Spin-polarized electrons in the n = 1 Landau level at ν = 1/7 with Thomas–Fermi repulsion: bounds in the thermodynamic limit

Spin-polarized electrons are restricted to the n = 1 Landau level of the infinite plane, at filling ν = 1/7. In units of the magnetic length ℓ and e²/ℓ, the potential's Fourier transform is 2πf(q)/q with f = q/(2 + q), the level's form factor is F(q) exp(−q²/4) with F = 1 − (1/2) q², and a uniform background cancels the q = 0 term. Bound e, the least energy per particle of a translation-invariant state.

Bounds are rounded outwards (lower ones down, upper ones up). Gaps come from the printed numbers.

A full level has the exchange energy −X, with X = ½∫ f F² exp(−q²/2) dq ≈ 0.1297852 (rounded up), and uniform Hartree–Fock has e₀ = −νX ≈ −0.018541. Fourier components b_G of the local filling add Σ b_G² U(G)/(2ν), where U is the direct minus the exchange potential. These periodic states (the crystals are triangular), averaged over translations, bound e from above. Each shows its first shells with |b_G| > 0.002, with U at the unrounded G, and r collects the other shells and the rounding.
Stripes of wave number 1.2, G ≈ 1.20, 2.40, 3.60: e₀ + (7/2)·[2·0.138²·(−0.039) + 2·0.124²·(−0.023) + 2·0.103²·(−0.017) + r] ≤ −0.027, with r ≈ −9×10⁻⁵.
Electron crystal, G ≈ 1.02, 1.76, 2.04: e₀ + (7/2)·[6·0.110²·(−0.030) + 6·0.066²·(−0.028) + 6·0.051²·(−0.023) + r] ≤ −0.030694, with r ≈ −0.0002037.
Two-electron bubbles, G ≈ 0.72, 1.25, 1.44: e₀ + (7/2)·[6·0.109²·0.017 + 6·0.059²·(−0.040) + 6·0.041²·(−0.038) + r] ≤ −0.020, with r ≈ −0.00044.
Three-electron bubbles, G ≈ 0.59, 1.02, 1.18: e₀ + (7/2)·[6·0.109²·0.051 + 6·0.058²·(−0.030) + 6·0.039²·(−0.039) + r] ≤ −0.010, with r ≈ −0.0004.

The pair projector on relative angular momentum m has the Fourier transform 4π L_m(q²) exp(−q²/2), with Laguerre's L_m. A positive-definite interaction costs at least its Hartree energy less its self-energy, which for that projector is ν − (−1)^m per particle. Pairs with even m don't occur, so their energies can be changed freely, and the others can be lowered. So add any pair energies w_m with w_m ≤ 0 for odd m and P(q) = f F² + 2q Σ w_m L_m(q²) ≥ 0 for q ≥ 0. Then e ≥ −X − (6/7) Σ_even w_m + (8/7) Σ_odd w_m.
With w₀, …, w₄ = −0.07361, −0.01177, −0.06056, −0.00737, 0, Σ w_m L_m(x) = −0.15331 + 0.155 x − 0.08267 x²/2! + 0.00737 x³/3!, at x = q². An exact root count shows P ≥ 0, with local minima of 1.8×10⁻⁵ at q ≈ 1.24 and 0.00034 at q ≈ 2.69. So e ≥ −0.1297852 + (−6/7)·(−0.13417) + (8/7)·(−0.01914) ≥ −0.036657.
With w₀, …, w₈ = −0.08622, −0.01897, −0.06707, −0.01169, −0.00391, −0.00153, −0.00054, −0.00017, 0.00001, Σ w_m L_m(x) = −0.19009 + 0.21582 x − 0.15229 x²/2! + 0.05882 x³/3! − 0.02491 x⁴/4! + 0.00778 x⁵/5! − 0.00145 x⁶/6! + 0.00009 x⁷/7! + 0.00001 x⁸/8!, at x = q². An exact root count shows P ≥ 0, with local minima of 2.9×10⁻⁵ at q ≈ 1.06, 6.0×10⁻⁵ at q ≈ 2.04, 0.0016 at q ≈ 3.12 and 0.36 at q ≈ 4.25. So e ≥ −0.1297852 + (−6/7)·(−0.15773) + (8/7)·(−0.03236) ≥ −0.031571.

The table gives nearly the best such bound, with w_m to six places, as more m are used, so its rows are separate certificates that can beat the more coarsely rounded working above. It also describes the dual optimum (uncertified): the rings where P = 0, which carry all its structure factor, and its pairs per particle in each channel, which would be 2/7 without correlations.
m ≤ | e ≥ | gap | first rings, q | pairs, m = 1, 3, … | time
0 | −0.129786 | 815% | – | – | 40 ms
2 | −0.129786 | 815% | – | – | 0.1 s
4 | −0.036645 | 49% | 1.24, 2.69 | 0, 0 | 0.3 s
6 | −0.032339 | 14% | 1.12, 2.26, 3.62 | 0, 0, 0 | 0.3 s
8 | −0.031513 | 6.7% | 1.06, 2.04, 3.13 | 0, 0, 0, 0 | 0.4 s
12 | −0.031288 | 4.9% | 1.02, 1.89, 2.78 | 0, 0, 0, 0 | 0.4 s
20 | −0.031287 | 4.9% | 1.02, 1.88, 2.72 | 0, 0, 0, 0 | 0.5 s
32 | −0.031287 | 4.9% | 1.02, 1.78, 2.11 | 0, 0, 0, 0 | 1 s
So −0.031287 ≤ e ≤ −0.030694, with the lower bound from the row m ≤ 20, whose own certificate isn't printed. Gaps are shares of e₀ − (−0.030694) = 0.012153, and include the trial state's error.

Other fillings, with m ≤ 20:
ν | e ≥ | e ≤ | best state tried
1/6 | −0.035902 | −0.034837 | electron crystal
1/4 | −0.050444 | −0.046183 | electron crystal
1/3 | −0.061998 | −0.054460 | electron crystal
2/5 | −0.069709 | −0.062562 | two-electron bubbles
1/2 | −0.080879 | −0.073517 | two-electron bubbles